Stability against breakup of charges (+3, −2, −2, +2) of masses (5, 5, 5, 1) in a plane

Four point charges move in a continuous plane, with H = Σ pᵢ²/2mᵢ + Σᵢ<ⱼ qᵢqⱼ/rᵢⱼ and ħ = 1. Particles 1 to 4 have charges +3, −2, −2, +2 and masses 5, 5, 5, 1. E is the bottom of the spectrum, at zero total momentum, with identical particles symmetric in space. Labels such as 12 name groups of particles. Is there a bound state, and by how much?

All bounds are rounded outwards (lower ones down, upper ones up), with T and the required −V rounded up. Percentages come from the printed numbers and, except the first trial function's, are rounded down.

By the HVZ theorem the continuum starts at the lowest breakup into two fragments. A trial energy proves binding only against lower bounds on those. A fragment with no attraction counts as 0, and a pair with attraction −g/r and ν = 1/mᵢ + 1/mⱼ has −2g²/ν. Triples are bounded below by a verified local energy (Barta) or by their pairs. Upper bounds come from Gaussians or from their own breakups. Rounded outwards:
12, 13: g = 6, ν = 0.4, energy −180
24, 34: g = 4, ν = 1.2, energy [−26.667, −26.666]
123: [−245.927, −244.520], at least 35% below its pair 12
124, 134: [−180.265, −180.000], not shown to be below its pair 12
234: [−31.672, −31.403], at least 17% below its pair 24

The breakups, up to symmetry, are:
fragments | their charges | energy
123 + 4 | −1, +2 | [−245.927, −244.520]
12 + 34 | +1, 0 | [−206.667, −206.666]
124 + 3 | +3, −2 | [−180.265, −180.000]
234 + 1 | −2, +3 | [−31.672, −31.403]
14 + 23 | +5, −4 | 0
The lowest is 123 + 4. If the lowest breakup has oppositely charged fragments, their 1/r tail binds them. So it's enough to get below the breakups whose fragments aren't oppositely charged, which lie at or above −206.667 (12 + 34). The fragments 123 + 4 already do, so the system is bound whatever a trial function gives.

A first trial function is exp(−Σ aᵢⱼrᵢⱼ²), with a₁₂ = a₁₃ = 210, a₂₄ = a₃₄ = 2.7 and the rest zero. Its kinetic energy is Σaν ≈ (2 × 210 × 0.4 + 2 × 2.7 × 1.2) ≈ 174.5. Each ⟨1/r⟩ is √(2π/Ω), where Ω is the pair's resistance in a network of conductances aᵢⱼ: Ω₁₂ = Ω₁₃ = 0.004732, Ω₁₄ = 0.1876, Ω₂₃ = 0.009403, Ω₂₄ = Ω₃₄ = 0.1875. The potential energy is −12 × 36.44 + 6 × 5.787 + 4 × 25.85 − 8 × 5.789 ≈ −345.5. The total, about −171.0, is 30% short of −245.927.

Sums of such Gaussians, symmetrized and with every aᵢⱼ locally optimized as a random search adds terms, under a growing cap on their widths, give in ball arithmetic the upper bounds U. Margins are relative, and rounded down.
Gaussians | U | margin below −245.927 | below −244.520 (no proof) | seconds
1 | −203.6 | −17.3% | −16.8% | 0.02
3 | −243.1 | −1.15% | −0.581% | 0.07
8 | −250.1 | 1.69% | 2.28% | 0.2
20 | −252.990 | 2.87% | 3.46% | 0.9
60 | −253.636 | 3.13% | 3.72% | 2.5
200 | −253.686 | 3.15% | 3.74% | 9.8

U first passes −245.927 with eight Gaussians. The system is bound, by at least 7.75. A separate splitting of H into triples gives E ≥ −265.21, so the binding energy is at most 20.7.

In the last trial state (⟨1/r⟩ is rounded so as to raise the energy, and ⟨r⟩ is uncertified):
pairs | qᵢqⱼ | ⟨1/r⟩ | ⟨r⟩ | ⟨r⟩ of the pair alone
12, 13 | −6 | 48.752 | 0.0443 | 0.0333
14 | +6 | 7.5529 | 0.239 | –
23 | +4 | 24.801 | 0.0640 | –
24, 34 | −4 | 8.3581 | 0.237 | 0.150
Its potential energy is thus V ≤ −507.36, and its kinetic energy is found to be T ≤ 577.63/m₁ + 319.12/m₂ + 319.12/m₃ + 10.516/m₄. For other masses the same state, best dilated, gives E ≤ −V²/(4T). That proves binding if it's below each breakup whose fragments don't have opposite charges, since a 1/r tail binds any that do. For example:
change | T | E ≤ | those breakups ≥ | verdict
m₁ × 0.8 | 282.58 | −227.73 | −186.67 (12 + 34) | bound
m₁ × 1.25 | 230.59 | −279.08 | −226.67 (12 + 34) | bound
m₂ × 0.8 | 269.65 | −238.65 | −205.60 (13 + 24) | bound
m₂ × 1.25 | 240.93 | −267.10 | −226.67 (12 + 34) | bound
m₄ × 0.8 | 256.32 | −251.06 | −202.07 (12 + 34) | bound
m₄ × 1.25 | 251.59 | −255.78 | −212.00 (12 + 34) | bound
m₂ and m₃ × 0.8 | 285.61 | −225.31 | −185.60 (12 + 34) | bound
m₂ and m₃ × 1.25 | 228.17 | −282.04 | −227.59 (12 + 34) | bound
At the original masses it's enough that −V ≥ 499.56 > √(4 × 253.69 × 245.927). The repulsions add up to at most 144.6 and can only raise thresholds, so they could all be 5.3% stronger.